Electrons at fillings 2/9, 2/5 and 3/5 of graphene's N = 3 Landau level, between two metal gates

Spin-polarized electrons on the infinite plane are confined to graphene's N = 3 Landau level, with ν particles per flux quantum. Lengths are in magnetic lengths ℓ, and energies in e²/ℓ. Metal planes lie at distance 1 on both sides. The pair potential is v(r) = Σⱼ (−1)ʲ/√(r² + 4j²), summed over all integers j, with transform v̂(k) = 2π tanh(k)/k. The level's form factor is F = 1 − (5/4)x + (1/4)x² − (1/96)x³, with x = k². We bound ε, the least interaction energy per particle less the uniform mean field, in this projected model.

Bounds are rounded outwards: lower ones and their terms down, and upper ones (the trial states' energies) up. Gaps and percentages come from the printed numbers.

The guiding centres Rⱼ have a structure factor s = ⟨|Σⱼ exp(ik·Rⱼ)|²⟩/N ≥ 0, averaged over angles and without the mean density's peak. Write x = k² and [f] = ∫s f exp(−x/2) dx. A particle has on average aₘ = 2ν − 2(−1)ᵐ + [Lₘ] ≥ 0 partners of relative angular momentum m, with Laguerre's Lₘ(x). The statistics make aₘ = 0 for even m. Pairs of holes can't be negative in number either, so aₘ ≥ 8 − 4/ν for odd m. With U = (1 − (5/4)x + (1/4)x² − (1/96)x³)² v̂/(4π), ε = ε₀ + [U]/2, where ε₀ = −½∫U exp(−x/2) dx = −0.13892, rounded down. Since s ≥ 0, any W ≤ U has [W] ≤ [U]. A certificate is a W whose moment the constraints bound from below. Interval arithmetic proves each inequality for all x > 0.

Those are the pair constraints. For three-fermion operators O, ⟨O†O + OO†⟩ ≥ 0 gives matrix conditions on the same unknowns. T2 is for a pair with odd m and a hole with angular momentum j about it, up to some m + j. Its diagonal is aₘ/4 + [ψ] ≥ 1, where ψ = 2(i!/(i + l)!) xˡ Lᵢ⁽ˡ⁾(x)² exp(−x/2), i = min(m, j) and l = |m − j|. T1 is for three particles, up to some total angular momentum, and starts with 3a₁ + a₃ ≥ 16 − 16/(3ν).

ν = 2/9. Use T2 for m = 5 and j = 3, with ψ = (1/10)x²(10 − 10x + (5/2)x² − (1/6)x³)² exp(−x/2).
W = 0.07L₀ + 0.0277L₂ + 0.0199L₃ + 0.037L₄ + 0.0364L₅ + 0.0199L₆ + 0.0042L₇ + 0.0048ψ = 0.2151 − 0.5939x + 1.0601x²/2 − 1.0769x³/6 + 0.6645x⁴/24 − 0.244x⁵/120 + 0.0493x⁶/720 − 0.0042x⁷/5040 + 0.0048ψ ≤ U

x | 0.5 | 1.1 | 2 | 4.4 | 6.9 | 10 | 15
U | 0.0819 | 0.0028 | 0.1069 | 0.0693 | 0.1379 | 1.498 | 1.442
W | 0.0328 | 0.0027 | 0.0951 | 0.0691 | 0.1376 | 1.493 | 1.158

So [W] = 0.193 − 0.4302ν + 0.0199a₃ + 0.0352a₅ + 0.0042a₇ + 0.0048(a₅/4 + [ψ] − 1), and ε ≥ −0.13892 + 0.04870 = −0.09022.

ν = 2/5. Use T2 for m = 1 and j = 1, with ψ = 2(1 − x)² exp(−x/2). The optimum with pair constraints alone violates it, with a₁/4 + [ψ] = 0.790.
W = 0.0364L₀ + 0.010025L₁ + 0.0152L₂ + 0.0222L₄ + 0.0251L₅ + 0.0137L₆ + 0.0018L₇ + 0.0401ψ = 0.124425 − 0.349525x + 0.6427x²/2 − 0.6768x³/6 + 0.4162x⁴/24 − 0.1451x⁵/120 + 0.0263x⁶/720 − 0.0018x⁷/5040 + 0.0401ψ ≤ U

x | 0.5 | 1.1 | 2 | 5.3 | 7 | 12.2
U | 0.0819 | 0.0028 | 0.1069 | 0.0050 | 0.1608 | 2.338
W | 0.0326 | 0.0026 | 0.0789 | 0.0045 | 0.1389 | 2.335

So [W] = 0.14125 − 0.24885ν + 0.0251a₅ + 0.0018a₇ + 0.0401(a₁/4 + [ψ] − 1), and ε ≥ −0.13892 + 0.02085 = −0.11807.

ν = 3/5. Use T2 for m = 1 and j = 1, with ψ = 2(1 − x)² exp(−x/2). The optimum with pair constraints alone violates it, with a₁/4 + [ψ] = 0.860.
W = 0.0364L₀ + 0.010025L₁ + 0.0152L₂ + 0.0222L₄ + 0.0251L₅ + 0.0137L₆ + 0.0018L₇ + 0.0401ψ = 0.124425 − 0.349525x + 0.6427x²/2 − 0.6768x³/6 + 0.4162x⁴/24 − 0.1451x⁵/120 + 0.0263x⁶/720 − 0.0018x⁷/5040 + 0.0401ψ ≤ U

x | 0.5 | 1.1 | 2 | 5.3 | 7 | 12.2
U | 0.0819 | 0.0028 | 0.1069 | 0.0050 | 0.1608 | 2.338
W | 0.0326 | 0.0026 | 0.0789 | 0.0045 | 0.1389 | 2.335

So [W] ≥ 0.02780 + 0.0251(a₅ − 4/3) + 0.0018(a₇ − 4/3) + 0.0401(a₁/4 + [ψ] − 1), and ε ≥ −0.13892 + 0.01390 = −0.12502.

Upper bounds come from Hartree–Fock states. Uniform occupation gives νε₀, and each density wave adds its direct energy less its exchange. Laughlin's 1/p state has aₘ = 0 for m < p, so its energy is at most the largest that the constraints then allow. Two crystals that converged poorly are left out.

State | ν = 2/9 | ν = 2/5 | ν = 3/5
uniform occupation | −0.0308 | −0.0555 | −0.0833
stripes | −0.0648 (period 6.3) | −0.0911 (period 6.6) | −0.1070 (period 6.6)
triangular Wigner crystal | −0.0551 | – | –
triangular crystal of 2-particle bubbles | −0.0755 | −0.0783 | −0.0985 (of holes)
triangular crystal of 3-particle bubbles | −0.0594 | −0.0919 | −0.1076 (of holes)
triangular crystal of 4-particle bubbles | −0.0352 | −0.0888 | −0.1055 (of holes)
Laughlin fluid | 0.0393 (1/3 with quasiholes) | – | –
triangular crystal of 5-particle bubbles | – | −0.0802 | −0.0997 (of holes)
domains of Laughlin's 1/3 and 2/3 | – | −0.0149 | −0.0562

Optimized lower bounds follow, first from the pair constraints up to a given m, and last with one group of them left out.

Constraints | ν = 2/9 | ν = 2/5 | ν = 3/5 | Time
s ≥ 0 alone | −0.1390 | −0.1390 | −0.1390 | –
m ≤ 1 | −0.1390 | −0.1390 | −0.1390 | 0.08 s
m ≤ 3 | −0.1390 | −0.1390 | −0.1390 | 0.07 s
m ≤ 5 | −0.1228 | −0.1328 | −0.1349 | 0.04 s
m ≤ 7 | −0.0905 | −0.1210 | −0.1270 | 0.05 s
m ≤ 11 | −0.0888 | −0.1196 | −0.1261 | 0.1 s
m ≤ 15 | −0.0886 | −0.1195 | −0.1260 | 0.1 s
m ≤ 19 | −0.0885 | −0.1195 | −0.1260 | 0.2 s
pairs and T1 to 15 | −0.0885 | −0.1145 | −0.1226 | 0.3 s
pairs and T2 to 4 | −0.0885 | −0.1174 | −0.1246 | 0.2 s
pairs and T2 to 10 | −0.0882 | −0.1103 | −0.1199 | 0.4 s
pairs and T1 to 15 and T2 to 16 | −0.0873 | −0.1076 | −0.1180 | 1.4 s
m ≤ 19 without the statistics' zeros | −0.0890 | −0.1207 | −0.1268 | –
m ≤ 19 without aₘ ≥ 0 | −0.1373 | −0.1377 | −0.1260 | –
m ≤ 19 without hole pairs | – | – | −0.1381 | –

With gaps relative to the best trial state's gain over uniform occupation:
At ν = 2/9, −0.0873 ≤ ε ≤ −0.0755 (26%); T1 and T2 close 9.2% of the gap that pairs leave.
At ν = 2/5, −0.1076 ≤ ε ≤ −0.0919 (43%); T1 and T2 close 43% of the gap that pairs leave.
At ν = 3/5, −0.1180 ≤ ε ≤ −0.1076 (43%); T1 and T2 close 43% of the gap that pairs leave.

The first amplitudes at the relaxations' optima are uncertified, and 0 means under 0.0005.

m | 1 | 3 | 5 | 7
pseudopotential Vₘ | 0.0487 | 0.0510 | 0.0564 | 0.0162
ν = 2/9: aₘ with pair constraints | 0.49 | 0 | 0 | 0
with T1 and T2 | 0.54 | 0 | 0 | 0
in the best trial state | 1.00 | 0.02 | 0.12 | 0.41
ν = 2/5: aₘ with pair constraints | 1.99 | 0.16 | 0 | 2.06
with T1 and T2 | 1.58 | 0.85 | 0.17 | 2.40
in the best trial state | 1.54 | 0.87 | 1.00 | 1.50
ν = 3/5: aₘ with pair constraints | 2.66 | 1.44 | 1.33 | 2.70
with T1 and T2 | 2.39 | 1.90 | 1.45 | 2.93
in the best trial state | 2.36 | 1.91 | 2.00 | 2.33